Young-diagram inequalities for the SU(3) chain

For each n ∈ ℤ, the site aₙ has three states (colours), P swaps two sites, and

H = Σₙ P(aₙ, aₙ₊₁).

Bound the ground-state energy per site, e, in exact rationals.

Bounds and percentage ranges are rounded outwards (lower ends down, upper ends up), but values after ≈ are rounded to the nearest. The gap and percentages come from the printed bounds.

Averaged over n, let x = ⟨P(aₙ, aₙ₊₁)⟩, so that e = x. A block here is two groups of sites, with one coupling inside each and one between them. The sum P(A) of all swaps in a group equals Σ(column − row) over the boxes of its Young diagram, which has at most three rows and is written by row lengths. The swaps across are P(A; B) = P(A ∪ B) − P(A) − P(B), and α⊗β → γ gives the diagrams of A, B and A ∪ B. A block's lowest level is a linear inequality on the means, and a linear program combines these.

Single bonds give x ≥ −1, so e ≥ −1. Such blocks of three, four, five or six gain nothing in x alone.

Bring in the uncoupled p = ⟨P(aₙ, aₙ₊₂)⟩, which must cancel in the end:
- P(a₁, a₄; a₂, a₃) is least for [11]⊗[2] → [211], at −2 + 1 − 1 = −2, tied with [2]⊗[11] → [211] and [2]⊗[2] → [22], so x + p ≥ −1.
- 2P(a₁, a₃; a₂) − P(a₁, a₃) is least for [11]⊗[1] → [111], at 2(−3 + 1) − (−1) = −3, tied with [2]⊗[1] → [21], so 4x − p ≥ −3.
Then e = (1/5)(x + p) + (1/5)(4x − p) ≥ −1/5 − 3/5 = −4/5 = −0.8. An optimal point is x = −4/5, p = −1/5.

All two-group blocks of up to six among seven consecutive sites, with 6 unknowns, stay at −4/5. The uncoupled p was picked with hindsight, by trying subsets of the means in this program's certificate.

From above, take products of antisymmetrized blocks. A swap is −1 inside one, and between blocks its mean is the chance of equal colours. Periods of 1, 2, 3 and 4 sites were searched.
- Single sites, repeated every two sites: give colour 1 to a₁ and colour 2 to a₂. Then x = 0, so e ≤ 0.
- Pairs, repeated every four sites: antisymmetrize a₁a₂ in colours {1, 2} and a₃a₄ in colours {1, 3}. Then x = (−2×1 + 2×1/4)/4 = −3/8, so e ≤ −3/8 = −0.375.
- Up to three sites, repeated every three sites: antisymmetrize a₁a₂a₃ in a singlet. Then x = (−2×1 + 1/3)/3 = −5/9, so e ≤ −5/9 ≈ −0.5556.

Numerically, weighted clusters of 9 sites certify e ≥ −0.732 (0.8 s), and a matrix-product state of bond dimension 32 certifies e ≤ −0.702 (0.9 s). The gap between the rational bounds −4/5 and −5/9 is 0.244, about 24% of the best upper bound's depth below the infinite-temperature energy of 1/3. By the numerical bounds, the rational lower bound's own error is 27 to 41% of that gap.

The matrix-product state has x = −0.702 and p = 0.046 (uncertified). Its excess over −4/5, which includes its own error, is the sum of each inequality's slack times its multiplier:

inequality | slack | multiplier | product
x + p ≥ −1 | 0.344 | 1/5 | 0.069
4x − p ≥ −3 | 0.146 | 1/5 | 0.029

These products, from the rounded means, add up to 0.098.